Local energies for the spin-1 XXZ model on a trigonal bipyramid

The bonds ⟨ij⟩ are 1–2, 1–3, 1–4, 1–5, 2–3, 2–4, 2–5, 3–4, 3–5. H = Σ J [Δ SᵢᶻSⱼᶻ − SᵢˣSⱼˣ − SᵢʸSⱼʸ], in the sector whose total Sᶻ is N below its maximum. Enclose the lowest eigenvalue E₀ for
  (a) N = 3; J = 6 on 1–2, 1–3, 2–3 and 4 elsewhere; Δ = 4
  (b) N = 3; J = 2; Δ = −1/2

Bounds are rounded outwards (lower ones down, upper ones up). Percentages come from the rounded numbers as printed.

(a) Label each site by its number m of steps down from Sᶻ = 1, and write each coefficient as ψ times the root of the product of the binomial coefficients C(2, m). No off-diagonal element is positive, so by Perron–Frobenius some ground state is nonnegative and has every symmetry. Up to the site permutations (1 2 3), (1 2) and (4 5), the amplitudes (with their weights) are ψ₁ on 21000 (12), ψ₂ on 20010 (12), ψ₃ on 11100 (8), ψ₄ on 11010 (48), ψ₅ on 10020 (12), ψ₆ on 10011 (24), ψ₇ on 00021 (4). The weight w counts the configurations that share an amplitude, times that product. H is symmetric for the squared norm Σ wψ², and ⟨H⟩ = Σ wψ(Hψ)/Σ wψ². On the amplitudes, H acts as
  (Hψ)₁ = −36ψ₁ − 8ψ₂ − 12ψ₃ − 16ψ₄
  (Hψ)₂ = −8ψ₁ − 8ψ₂ − 24ψ₄ − 4ψ₅ − 8ψ₆
  (Hψ)₃ = −18ψ₁ − 24ψ₄
  (Hψ)₄ = −4ψ₁ − 6ψ₂ − 4ψ₃ + 4ψ₄ − 4ψ₅ − 8ψ₆
  (Hψ)₅ = −4ψ₂ − 16ψ₄ + 12ψ₅ − 4ψ₇
  (Hψ)₆ = −4ψ₂ − 16ψ₄ + 12ψ₆ − 4ψ₇
  (Hψ)₇ = −12ψ₅ − 24ψ₆ + 24ψ₇
The row sums are −72, −52, −42, −22, −12, −12, −12, so E₀ ≥ −72 (Gershgorin).

For any positive ψ, the lowest level is a weighted average of the entry-by-entry ratios Hψ/ψ, as the overlap of ψ with that nonnegative ground state shows. So the least ratio is a lower bound (Barta), while ⟨H⟩ is an upper bound. ψ = (4, 2, 2, 1, 1, 1, 1) gives Hψ = (−200, −84, −96, −44, −16, −16, −12), with ratios −50, −42, −48, −44, −16, −16, −12. The least gives E₀ ≥ −50, and ⟨H⟩ = (−9600 − 2016 − 1536 − 2112 − 192 − 384 − 48)/(192 + 48 + 32 + 48 + 12 + 24 + 4) = −662/15 ≤ −44.1333.

ψ = (16, 6, 8, 3, 2, 2, 1) gives Hψ = (−768, −272, −360, −144, −52, −52, −48), with ratios of about −48, −45.33, −45, −48, −26, −26, −48. The least gives E₀ ≥ −48, and ⟨H⟩ = (−147456 − 19584 − 23040 − 20736 − 1248 − 2496 − 192)/(3072 + 432 + 512 + 432 + 48 + 96 + 4) ≤ −46.7258.

ψ = (74, 25, 35, 13, 6, 6, 4) gives Hψ = (−3492, −1176, −1644, −606, −252, −252, −120), with ratios of about −47.19, −47.04, −46.97, −46.62, −42, −42, −30. The least gives E₀ ≥ −1746/37 ≥ −47.1892, and ⟨H⟩ = (−3100896 − 352800 − 460320 − 378144 − 18144 − 36288 − 1920)/(65712 + 7500 + 9800 + 8112 + 432 + 864 + 64) ≤ −47.0190.

Hence −47.1892 ≤ E₀ ≤ −47.0190, a gap of 0.74% of the trial energy's depth below the best unsymmetrized configuration (at −24). Numerically (uncertified) E₀ ≈ −47.0325, so the lower bound has 92% of the slack.

(b) Now
  (Hψ)₁ = −3ψ₁ − 4ψ₂ − 4ψ₃ − 8ψ₄
  (Hψ)₂ = −4ψ₁ − 8ψ₄ − 2ψ₅ − 4ψ₆
  (Hψ)₃ = −6ψ₁ − 12ψ₄
  (Hψ)₄ = −2ψ₁ − 2ψ₂ − 2ψ₃ − 5ψ₄ − 2ψ₅ − 4ψ₆
  (Hψ)₅ = −2ψ₂ − 8ψ₄ − 5ψ₅ − 2ψ₇
  (Hψ)₆ = −2ψ₂ − 8ψ₄ − 5ψ₆ − 2ψ₇
  (Hψ)₇ = −6ψ₅ − 12ψ₆
The row sums are −19, −18, −18, −17, −17, −17, −18, so E₀ ≥ −19.

ψ = (6, 6, 6, 5, 5, 5, 5) gives Hψ = (−106, −94, −96, −91, −87, −87, −90), with ratios of about −17.67, −15.67, −16, −18.2, −17.4, −17.4, −18. The least gives E₀ ≥ −91/5 = −18.2, and ⟨H⟩ = (−7632 − 6768 − 4608 − 21840 − 5220 − 10440 − 1800)/(432 + 432 + 288 + 1200 + 300 + 600 + 100) ≤ −17.3949.

ψ = (16, 15, 15, 14, 14, 14, 15) gives Hψ = (−280, −260, −264, −246, −242, −242, −252), with ratios of about −17.5, −17.33, −17.6, −17.57, −17.29, −17.29, −16.8. The least gives E₀ ≥ −88/5 = −17.6, and ⟨H⟩ = (−53760 − 46800 − 31680 − 165312 − 40656 − 81312 − 15120)/(3072 + 2700 + 1800 + 9408 + 2352 + 4704 + 900) ≤ −17.4302.

ψ = (54, 50, 51, 47, 46, 46, 48) gives Hψ = (−942, −868, −888, −821, −802, −802, −828), with ratios of about −17.44, −17.36, −17.41, −17.47, −17.43, −17.43, −17.25. The least gives E₀ ≥ −821/47 ≥ −17.4681, and ⟨H⟩ = (−610416 − 520800 − 362304 − 1852176 − 442704 − 885408 − 158976)/(34992 + 30000 + 20808 + 106032 + 25392 + 50784 + 9216) ≤ −17.4327.

Hence −17.4681 ≤ E₀ ≤ −17.4327, a gap of 0.22% of the trial energy's depth below the best unsymmetrized configuration (at −1). Numerically E₀ ≈ −17.4329, so the lower bound has over 99% of the slack.